Two-mode Dicke model of 2 + 5 qubits

Qubits with Pauli matrices X, Y, Z form groups of N = 2 and 5, and Σₛ sums over group s. They couple to two untruncated modes through q = a + a†, q′ = b + b† and yₛ = ΣₛXᵢ/√Nₛ. In units of a's quantum,
H = a†a + b†b + 0.25Σ₁Zᵢ + 2Σ₂Zᵢ + 0.5qy₁ + 0.3qy₂ + 0.2q′y₂.
Enclose the ground energy E over all spin sectors, and ⟨q²⟩.

Bounds are rounded outwards (lower ones down, upper ones up), and product states' energies are rounded up. Gaps come from the printed numbers.

With |A|² = A†A, a†a = |a − a†|²/4 + q²/4 − 1/2, so the commuting coordinates x = (q, q′, y₁, y₂) have the potential xᵀKx/4, with K = [1, 0, 1, 0.6; 0, 1, 0, 0.4; 1, 0, 0, 0; 0.6, 0.4, 0, 0]. The qubits' splittings are Δ = 0.5, 4. If each group were an oscillator (Holstein–Primakoff), the squared frequencies would be the eigenvalues of diag(1, 1, 0.5, 4)(K + diag(0, 0, 0.5, 4)), so z⁴ − 18.25z³ + 34.92z² − 13.15z − 4.2 = 0 and z ≈ −0.201, 0.951, 1.36, 16.1. A negative root means that ⟨X⟩ = 0 is unstable at large N, so there is no estimate. A product state with ⟨X⟩ = 0.891, 0.097, and each mode in its best Gaussian state, gives E ≤ −10.664. Ritz's method on 8928 permutation-symmetric states about ⟨X⟩ = 0 gives E ≤ −10.789, a gain of C ≈ 0.125.

From below, subtract |A|²/4 for one operator A on each mode and each qubit, as if the ground state were a Gaussian in x.
For a: A = (a − a†) + 0.898q − 0.023q′ + 0.88y₁ + 0.125y₂. Its commutator leaves (0.898 − 1)/2 = −0.051.
For b: A = (b − b†) − 0.023q + 0.986q′ + 0.023y₁ + 0.081y₂. Its commutator leaves (0.986 − 1)/2 = −0.007.
For a qubit of group 1: A = −icY + 1.078(X − y₁/√2) + (0.361q + 0.009q′ + 0.618y₁ − 0.011y₂)/√2. Its own X has the weight 1.078 + (0.618 − 1.078)/2 = 0.848, so c = 0.5/0.848 ≈ 0.58962 makes the commutator supply 0.25Z. In the sum over the group, Σ(X − y/√N)² = N − y² and its cross terms cancel, so the group costs 2(c² + 1.078²)/4 ≤ 0.755.
For a qubit of group 2: A = −icY + 2.009(X − y₂/√5) + (0.247q + 0.161q′ − 0.052y₁ + 2.002y₂)/√5. Its own X has the weight 2.009 + (2.002 − 2.009)/5 = 2.0076, so c = 4/2.0076 ≈ 1.9924, and the cost is 5(c² + 2.009²)/4 ≤ 10.008.
Let W's rows be the linear forms in x that end each A. What is left of K is
K + diag(0, 0, 1.078², 2.009²) − WᵀW = [0.001737, 0.000316, 0.000035, −0.00091; 0.000316, 0.001273, 0.000372, 0.000786; 0.000035, 0.000372, 0.002527, −0.000961; −0.00091, 0.000786, −0.000961, 0.00577].
That is positive semidefinite, with the nonzero pivots 0.0017, 0.0012, 0.0024, 0.0039, so E ≥ −0.051 − 0.007 − 0.755 − 10.008 = −10.821.

With more digits, and with parts of W left out:
restriction | lower bound | gap/C | time
no x in the modes' A (adiabatic) | −11.665 | 7.0 | 20 ms
W diagonal | −11.950 | 9.3 | 20 ms
no q or q′ in the qubits' A | −10.978 | 1.5 | 20 ms
no y in the modes' A | −11.070 | 2.2 | 20 ms
no restriction | −10.817 | 0.22 | 20 ms

Re-optimized squares give H + 0.05q² ≥ −10.7 and H − 0.05q² ≥ −10.989. Subtracting E ≤ −10.789 and dividing shows 1.78 ≤ ⟨q²⟩ ≤ 4 in the ground state, where a's vacuum has 1.

With one thing changed, and C taken afresh in each row:
change | product state's ⟨X⟩ | its energy | oscillator estimate | E | gap/C
mode–qubit couplings × 0.25 | 0, 0 | −10.500000 | −10.512525 | [−10.512346, −10.512316] | 0.0024
× 0.5 | 0, 0 | −10.50000 | −10.55835 | [−10.55355, −10.55285] | 0.013
× 0.75 | 0.538, 0.031 | −10.5073 | unstable | [−10.6410, −10.6348] | 0.049
× 1.5 | 0.985, 0.28 | −11.481 | unstable | [−11.619, −11.552] | 0.94
× 2 | 0.997, 0.555 | −13.245 | unstable | [−13.387, −13.316] | 1.0
each N × 4 | 0.891, 0.097 | −42.659 | unstable | [−42.797, −42.721] | 1.2
each N × 20 | 0.891, 0.097 | −213.297 | unstable | [−213.427, −213.353] | 1.3